Is there a gap in a qubit chain with the move 101 ↔ 110?

Each site of an infinite chain has the states |0⟩, |1⟩, and H = Σhᵢ, where hᵢ acts on 3 consecutive sites as P₁ + P₂, with orthogonal projectors on
P₁: |101⟩ − |110⟩
P₂: the span of |011⟩, |100⟩, |111⟩
Bound Δ, the infimum of the positive spectrum over all finite defects and domain walls between zero-energy states.

All bounds are rounded outwards (lower ones down, upper ones up). The percentage width comes from the printed bounds, as does the percentage after “at least”, which is rounded down.

The moves conserve the count N(1). Up to period 3, the repeating pattern on which no term acts is 0.

Upper bounds. H maps a finite defect in such patterns only to other shapes and positions of it, and any positive level among these is at least Δ. A search of hundreds of defects for low levels gave these examples:
- …000 10011 000… and …000 100101 000… form a closed class, which stays in place. On it 2H = [[7,−1], [−1,5]]. Here the lowest level is (6 − √2)/2 ≤ 2.293.
- …000 11 000… and …000 101 000… form a closed class, which stays in place. On it 2H = [[5,−1], [−1,3]]. Here the lowest level is (4 − √2)/2 ≤ 1.293.
- …000 1 000… cannot move. On it H = 1.

On 4 sites, h₁+h₂ splits the strings on which it acts into connected classes:
0011 (and 3 more with this spectrum): 1
0101 0110 (and 1 more with this spectrum): [[1,−1], [−1,3]]/2, characteristic polynomial 2x² − 4x + 1, eigenvalues (2 − √2)/2, (2 + √2)/2
0111 (and 1 more with this spectrum): 2
1011 1101 1110: [[3,−1,0], [−1,2,−1], [0,−1,3]]/2, eigenvalues 1/2, 3/2, 2

On 5 sites, h₁+h₂+h₃ has these classes:
00011 (and 6 more with this spectrum): 1
00101 00110: [[1,−1], [−1,3]]/2, characteristic polynomial 2x² − 4x + 1, eigenvalues (2 − √2)/2, (2 + √2)/2
00111 (and 1 more with this spectrum): 2
01010 01100: [[1,−1], [−1,5]]/2, characteristic polynomial x² − 3x + 1, eigenvalues (3 − √5)/2, (3 + √5)/2
01011 01101 01110: [[3,−1,0], [−1,4,−1], [0,−1,5]]/2, characteristic polynomial (x − 2)(4x² − 16x + 13), eigenvalues (4 − √3)/2, 2, (4 + √3)/2
01111 (and 1 more with this spectrum): 3
10100 11000: [[3,−1], [−1,3]]/2, eigenvalues 1, 2
10101 10110 11001 11010 11100: [[2,−1,−1,0,0], [−1,4,0,−1,0], [−1,0,3,0,0], [0,−1,0,2,−1], [0,0,0,−1,5]]/2, characteristic polynomial 16x⁵ − 128x⁴ + 380x³ − 512x² + 305x − 64, eigenvalues 0.477, 0.778, 1.71, 2.33, …
10111 11011 11101 11110: [[5,−1,0,0], [−1,4,−1,0], [0,−1,4,−1], [0,0,−1,5]]/2, characteristic polynomial (x − 2)(x − 3)(2x² − 8x + 7), eigenvalues (4 − √2)/2, 2, (4 + √2)/2, 3

A short certificate, checked exactly, is M = 0.65{h₁,h₂} + 0.35{h₂,h₃} + {h₁,h₃} + ΣᵢΣ_P aᵢ(P) Pᵢ ≥ 0, where h = ΣP:
projector | a₁, a₂, a₃ | 1 − Σa
P₁ | 0, 0.25, 0.21 | 0.54
P₂ | 0.01, 0.44, 0.01 | 0.54
The anticommutators have total weight 1 at each distance up to 2, as in H², and farther terms commute and have products ≥ 0. So the translates of M add up to at most H² − 0.54H, and Δ ≥ 0.54.

Lower bounds. Let εₘ be the least nonzero level of m consecutive terms with open ends. Terms more than 2 apart commute, so their products are ≥ 0, and ‖h‖ ≤ 1. Squaring the block and adding its translates, as Knabe did, then gives Δ ≥ (mεₘ − 2²)/(m − 2), which no length below makes positive. More flexibly, a semidefinite program makes Σᵢⱼhᵢhⱼ/(m − |i − j|) − γΣhᵢ/m + Y⊗1 − 1⊗Y ≥ 0 on the block, where Y acts on the excited states of m − 1 terms, within each class of strings that they connect. Over all translates Y cancels and only distant products are missing, so H² ≥ γH and Δ ≥ γ.
m | largest matrix | εₘ ≥ | in the class of | unknowns in Y | γ | seconds
3 | 5 | 0.2928 | 00101 | 18 | 0.938 | 0.07
4 | 9 | 0.2928 | 000101 | 51 | 0.999999 | 0.1
5 | 14 | 0.2928 | 0000101 | – | not run | 0.03
6 | 28 | 0.2928 | 00000101 | – | not run | 0.05
7 | 48 | 0.2928 | 000000101 | – | not run | 0.09
8 | 90 | 0.2928 | 0000000101 | – | not run | 0.2
9 | 165 | 0.2928 | 00000000101 | – | not run | 0.3

What mattered at m = 4. Each version of that inequality is limited by a worst block state (uncertified), whose products at distance 0, 1, … add up to about the best γ, in units of its energy. With Y = 0 it has ≈0, ≈0, 50, 50% of its energy on successive terms, whereas Y forces equal shares.
version | % of its energy in the leading parts of h | products by distance | γ
Y = 0 | P₁: 50, P₂: 50 | 1.0000, −0.9428, ≈0, ≈0 | 0.0571
no products beyond distance 2 | P₂: 52, P₁: 48 | 1.000, −0.674, 0.633 | 0.958
full | P₂: 100 | 1.000, ≈0, ≈0, ≈0 | 0.999999

So 0.999999 ≤ Δ ≤ 1, a width of under 0.001% of the upper bound. The level ε₉ ≤ 0.2929, with ≈0, ≈0, ≈0, ≈0, ≈0, ≈0, ≈0, 50, 50% of its energy on successive terms, lies at least 70% below Δ: the ends put it inside the bulk gap.